Building Bazley's bound for ¹Σ⁺, ³Σ⁺ and ³Π in OB¹¹⁺ at R = 1 bohr

Two electrons move in the continuum around fixed nuclei: O and B are a distance R apart, where R = 1. In atomic units Ĥ = h₁ + h₂ + 1/r₁₂, with h = −∇²/2 − 8/r_O − 5/r_B. Energies omit the nuclear repulsion, 40/1 = 40. The point group is C∞v, of whose rotations about the z axis only multiples of 45° are used to sort the states. In each of the sectors ¹Σ⁺ (totally symmetric), ³Σ⁺ and ³Π (transforming like x), the levels are E₀ ≤ E₁ ≤ …, with each multiplet counted once. Which configurations carry the lower bound on E₀?

Bounds are rounded outwards (lower ones down, upper ones up). Gaps and percentages come from the printed numbers.

The states of h below −5.5 are counted by the eigenvalues above 1 of its Birman–Schwinger kernel. Expanding that in 1300 Sturmians, with a bound on the rest, shows that eigenvalue number 19 is at most 0.969, so there are only 18: 8×σ + 4×π + δ. Gaussian orbitals |i⟩ approximate those, and 2×π + 4×σ more, marked °, allow for correlation. Bounds on their residuals prove h ≥ Σ eᵢ|i⟩⟨i| − 5.5(1 − P), where P projects on all 26. These are the main ones used below, with their radius about the centre of charge, their mean inverse distance from each kind of centre (which shows where they sit) and their e:

orbital | √⟨r²⟩ | ⟨1/r_O⟩ | ⟨1/r_B⟩ | e
1σ | 0.437 | 8.00 | 1.01 | −37.039
2σ | 0.654 | 1.11 | 4.83 | −20.740
3σ | 0.601 | 2.11 | 1.95 | −13.339
1π | 0.704 | 1.99 | 1.07 | −12.864
4σ | 0.94 | 2.10 | 0.75 | −11.646
2π | 0.94 | 1.19 | 1.46 | −9.261
5σ | 1.2 | 0.85 | 1.42 | −8.496
3π | 1.5 | 0.99 | 0.70 | −6.658
6σ | 1.4 | 0.95 | 1.04 | −6.504
8σ | 1.7 | 1.01 | 0.53 | −6.018
4π | 1.3 | 0.91 | 0.95 | −5.723
5π° | 0.89 | 1.84 | 2.08 | −4.445
9σ° | 1.0 | 1.44 | 2.61 | −3.658
6π° | 0.94 | 2.87 | 1.30 | −1.459
10σ° | 0.78 | 3.60 | 2.46 | −0.874
12σ° | 0.89 | 7.06 | 1.11 | 0.699

Without repulsion a configuration has its bare energy, the sum of its e. A state with an electron outside P is only known to lie above −37.039 − 5.5 = −42.539, a ceiling on every bound from these orbitals. Bazley's projection restores part of the repulsion: by Cauchy–Schwarz, 1/r₁₂ is at least the operator that is (Q r₁₂ Q)⁻¹ on a set Q of configurations and 0 elsewhere, so that replacement lowers every level. A bound is set either by an eigenvalue of the matrix inside Q or by something left outside. Q starts from the lowest configuration. Each later step adds the lowest one outside if that holds the bound down, and otherwise the one that gains most at that step. The first few give a certificate: with their bare energies D on a diagonal and a rounded matrix M ≥ Q r₁₂ Q, completing squares in D + M⁻¹ − x leaves as many negative ones as there are eigenvalues below x. That is done with the exact M⁻¹ and shown rounded, without terms under 0.0005, and rounding M and x can leave it a little below the table's row for the same configurations. The conclusions use each table's last row, and not these short certificates.

¹Σ⁺ has 12·13/2 (σ⊗σ) + 6·7/2 (π⊗π) + 1·2/2 (δ⊗δ) = 100 configurations. From above, 128 correlated Gaussians give −69.1951, which leaves 4.8829 to recover from bare (1σ)².

added to Q | its bare energy | bound set by | E₀ ≥ | recovered
(1σ)² | −37.039 − 37.039 = −74.078 | Q's matrix | −70.426 | 74.8%
1σ 12σ° | −37.039 + 0.699 = −36.340 | Q's matrix | −70.346 | 76.4%
1σ 4σ | −37.039 − 11.646 = −48.685 | Q's matrix | −70.231 | 78.8%
1σ 8σ | −37.039 − 6.018 = −43.057 | Q's matrix | −70.158 | 80.3%
1σ 3σ | −37.039 − 13.339 = −50.378 | Q's matrix | −70.100 | 81.5%
1σ 6σ | −37.039 − 6.504 = −43.543 | Q's matrix | −70.068 | 82.1%
1σ 9σ° | −37.039 − 3.658 = −40.697 | Q's matrix | −70.044 | 82.6%
all 100 |  | Q's matrix | −69.755 | 88.5%

For the first three, with x = −70.248:

rows of M | rows of M⁻¹, to four decimals | diagonal of D + M⁻¹ − x
0.275  −0.061  −0.063 | 3.8456  0.4892  0.4396 | 0.0156
−0.061  0.590  −0.123 | 0.4892  1.8228  0.3707 | 35.7308
−0.063  −0.123  0.688 | 0.4396  0.3707  1.5600 | 23.1230

The quadratic form is about 35.731(v₂ + 0.014v₁ + 0.010v₃)² + 23.119(v₃ + 0.019v₁)² + 0.0007v₁². Outside Q nothing is below 1σ 2σ at −57.779, so E₀ ≥ −70.248, against the table's −70.231.

³Σ⁺ has 12·11/2 (σ⊗σ) + 6·5/2 (π⊗π) = 81 configurations. From above, 256 correlated Gaussians give −56.6754, which leaves 1.1036 to recover from bare 1σ 2σ.

added to Q | its bare energy | bound set by | E₀ ≥ | recovered
1σ 2σ | −37.039 − 20.740 = −57.779 | Q's matrix | −56.768 | 91.6%
1σ 3σ | −37.039 − 13.339 = −50.378 | Q's matrix | −56.742 | 94.0%
1σ 5σ | −37.039 − 8.496 = −45.535 | Q's matrix | −56.735 | 94.6%
1σ 9σ° | −37.039 − 3.658 = −40.697 | Q's matrix | −56.727 | 95.3%
2σ 3σ | −20.740 − 13.339 = −34.079 | Q's matrix | −56.722 | 95.8%
2σ 4σ | −20.740 − 11.646 = −32.386 | Q's matrix | −56.719 | 96.0%
2σ 10σ° | −20.740 − 0.874 = −21.614 | Q's matrix | −56.716 | 96.3%
all 81 |  | Q's matrix | −56.704 | 97.4%

For the first three, with x = −56.736:

rows of M | rows of M⁻¹, to four decimals | diagonal of D + M⁻¹ − x
0.989  −0.145  −0.104 | 1.0501  0.2116  0.0757 | 0.0071
−0.145  0.715  0.013 | 0.2116  1.4415  0.0023 | 7.7995
−0.104  0.013  1.407 | 0.0757  0.0023  0.7163 | 11.9173

The quadratic form is about 11.917(v₃ + 0.006v₁)² + 7.799(v₂ + 0.027v₁)² + 0.0009v₁². Outside Q nothing is below 1σ 4σ at −48.685, so E₀ ≥ −56.736, against the table's −56.735.

³Π has 12·6 (σ⊗π) + 6·1 (π⊗δ) = 78 configurations. From above, 256 correlated Gaussians give −48.1578, which leaves 1.7452 to recover from bare 1σ 1π.

added to Q | its bare energy | bound set by | E₀ ≥ | recovered
1σ 1π | −37.039 − 12.864 = −49.903 | Q's matrix | −48.419 | 85.0%
1σ 3π | −37.039 − 6.658 = −43.697 | Q's matrix | −48.381 | 87.2%
1σ 6π° | −37.039 − 1.459 = −38.498 | Q's matrix | −48.345 | 89.3%
1σ 2π | −37.039 − 9.261 = −46.300 | Q's matrix | −48.309 | 91.3%
1σ 5π° | −37.039 − 4.445 = −41.484 | Q's matrix | −48.288 | 92.5%
1π 4σ | −12.864 − 11.646 = −24.510 | Q's matrix | −48.279 | 93.1%
1σ 4π | −37.039 − 5.723 = −42.762 | Q's matrix | −48.274 | 93.3%
all 78 |  | Q's matrix | −48.227 | 96.0%

For the first three, with x = −48.346:

rows of M | rows of M⁻¹, to four decimals | diagonal of D + M⁻¹ − x
0.674  −0.160  −0.083 | 1.5739  0.2464  0.2574 | 0.0169
−0.160  1.324  −0.289 | 0.2464  0.8599  0.3431 | 5.5089
−0.083  −0.289  0.784 | 0.2574  0.3431  1.4292 | 11.2772

The quadratic form is about 11.277(v₃ + 0.023v₁ + 0.030v₂)² + 5.499(v₂ + 0.043v₁)² + 0.0006v₁². Outside Q nothing is below 1σ 2π at −46.300, so E₀ ≥ −48.346, against the table's −48.345.

Taking out of the full Q every configuration with an orbital of one symmetry lowers the bounds by:

orbitals | ¹Σ⁺ | ³Σ⁺ | ³Π
σ | 4.323 (to bare (1σ)²) | 1.075 (to bare 1σ 2σ) | 1.676 (to bare 1σ 1π)
π | 0.090 | 0.002 | 1.676 (to bare 1σ 1π)
δ | under 0.001 | unused | 0.004

The full bounds took 6.5 s. In the vector that attains each (uncertified), the slack comes from the projected repulsion and from replacing h by e. Those two parts reach from the unrounded bound up to that vector's own true energy, and so need not add up to the gap to the Gaussians' upper bound. That gap is also given relative to the ionization energy (the ion's ground energy, from a separate trial function, less this level's upper bound: −37.015 + 69.195 = 32.180 for ¹Σ⁺, −37.015 + 56.675 = 19.660 for ³Σ⁺, −37.015 + 48.157 = 11.142 for ³Π).

sector | leading weights | true − projected repulsion | ⟨h₁ + h₂⟩ − bare | gap
¹Σ⁺ | (1σ)² 0.997, 1σ 4σ 0.00069, 1σ 12σ° 0.00056 | 4.7719 − 4.2468 = 0.5251 | 0.0623 | 0.5599 (1.7%)
³Σ⁺ | 1σ 2σ 0.998, 1σ 3σ 0.00088 | 1.0690 − 1.0661 = 0.0029 | 0.0274 | 0.0286 (0.15%)
³Π | 1σ 1π 0.986, 1σ 2π 0.0097, 1σ 3π 0.0024 | 1.6498 − 1.6064 = 0.0434 | 0.0418 | 0.0692 (0.62%)